Three electrons on a ring with a barrier

Three electrons (ħ = m = 1) move in the continuum on a ring of circumference 4, with −2 ≤ x ≤ 2, in the potential v(x) = 0.5χ[−0.5, 0.5], where χ is 1 on its interval and 0 elsewhere. They have the softened Coulomb repulsion w(r) = 0.5/√(r² + 1) along the chord r = (4/π)|sin(πΔx/4)|. E is the lowest doublet without flux. What does a flux Φ of half a quantum do?

Bounds, including those on w and one-electron levels, are rounded outwards (lower ones down, upper ones up). Tabulated gaps come from the printed numbers.

The lowest one-electron levels are:
Φ | orbital | free wavenumber | energy to first order in v | certified at least
0 | 1 | 0 | 0 + 0.125 | 0.103
0 | 2, 3 | ±(1/2)π | 1.234 + 0.125 ± 0.080 | 1.276, 1.449
0 | 4, 5 | ±π | 4.935 + 0.125 ± 0 | 5.057, 5.067
½ | 1, 2 | ±(1/4)π | 0.308 + 0.125 ± 0.113 | 0.320, 0.528
½ | 3, 4 | ±(3/4)π | 2.776 + 0.125 ± 0.038 | 2.860, 2.950
Dropping w gives E ≥ 2 × 0.103 + 1.276 = 1.482, and w ≥ w(4/π) ≥ 0.308 for each of three pairs raises that to 2.406.

A preliminary trial state gives E ≤ 2.61. Bazley's inequality w ≥ P[P(w + c)⁻¹P]⁻¹P − c holds for any projection P and shift c > 0. If P keeps the orbital products with energy under the cutoff 2.61 + 3c, all others stay at or above 2.61, and a finite matrix gives the bound. Projected singly, the pairs in the orbitals (1,1,2), even or odd under exchange, would trade means for harmonic means:
pair | number | ⟨w⟩ | 1/⟨1/(w + 0.05)⟩ − 0.05
(1,1) even | 1 | 0.390 | 0.380
(1,2) odd | 1.5 | 0.388 − 0.047 ≈ 0.341 | 0.338
(1,2) even | 0.5 | 0.388 + 0.047 ≈ 0.435 | 0.428
First order is about 1.482 + 0.390 + 1.5 × 0.341 + 0.5 × 0.435 ≈ 2.601. The cutoff 2.76 keeps three doublets and gives 2.585. The final trial state's main configurations in the first eight orbitals have these uncertified weights.
orbitals | energy | in that matrix's lowest state | in the final trial state
(1,1,2) | 2 × 0.103 + 1.276 = 1.482 | 1.0000 | 0.9994
(2,3,3) | 1.276 + 2 × 1.449 = 4.174 | left out | 0.0002
all others | – | under 0.0005 | 0.0004

Rayleigh–Ritz gives upper bounds, and gaps are relative to w's effect, 1.12.
c | cutoff | states | lower | upper | gap | time
0.05 | 2.76 | 3 | 2.585 | 2.604 | 1.7% | 30 ms
1 | 5.61 | 10 | 2.5994 | 2.6022 | 0.25% | 30 ms
3 | 11.61 | 40 | 2.601424 | 2.601462 | 0.0034% | 40 ms
7 | 23.61 | 112 | 2.6014482 | 2.6014548 | 0.00059% | 60 ms
So 2.6014482 ≤ E ≤ 2.6014548. Even without w, the enclosures of the orbital energies would leave a gap of 5.2×10⁻⁶. The trial state has ⟨Σw⟩ ≈ 1.12 and largest natural occupations 1.999, 1.000, 0.001, under 0.001.

The same method encloses the other states.
state | bound without w | main orbitals and weight | lower | upper | minus E
lowest quartet at Φ = 0 | 2.828 | (1,2,3), over 99% | 3.8914921 | 3.8914992 | [1.2900373, 1.2900510]
lowest doublet at Φ = ½ | 1.168 | (1,1,2), over 99% | 2.2878417 | 2.2878477 | [−0.3136131, −0.3136005]
lowest quartet at Φ = ½ | 3.708 | (1,2,3), over 99% | 4.7703196 | 4.7703277 | [2.1688648, 2.1688795]
The flux lowers the ground state by between 0.3136005 and 0.3136131. The ground state is a doublet at both fluxes.

Other repulsions give:
w | ground state at Φ = 0 | at Φ = ½ | shift
0.05/√(r² + 1) | doublet [1.59657, 1.59659] | doublet [1.28110, 1.28112] | [−0.31549, −0.31545]
0.125/√(r² + 1) | doublet [1.76424, 1.76425] | doublet [1.44908, 1.44910] | [−0.31517, −0.31514]
0.25/√(r² + 1) | doublet [2.04351, 2.04353] | doublet [1.72888, 1.72889] | [−0.31465, −0.31462]
0.75/√(r² + 1) | doublet [3.15858, 3.15859] | doublet [2.84598, 2.84600] | [−0.31261, −0.31258]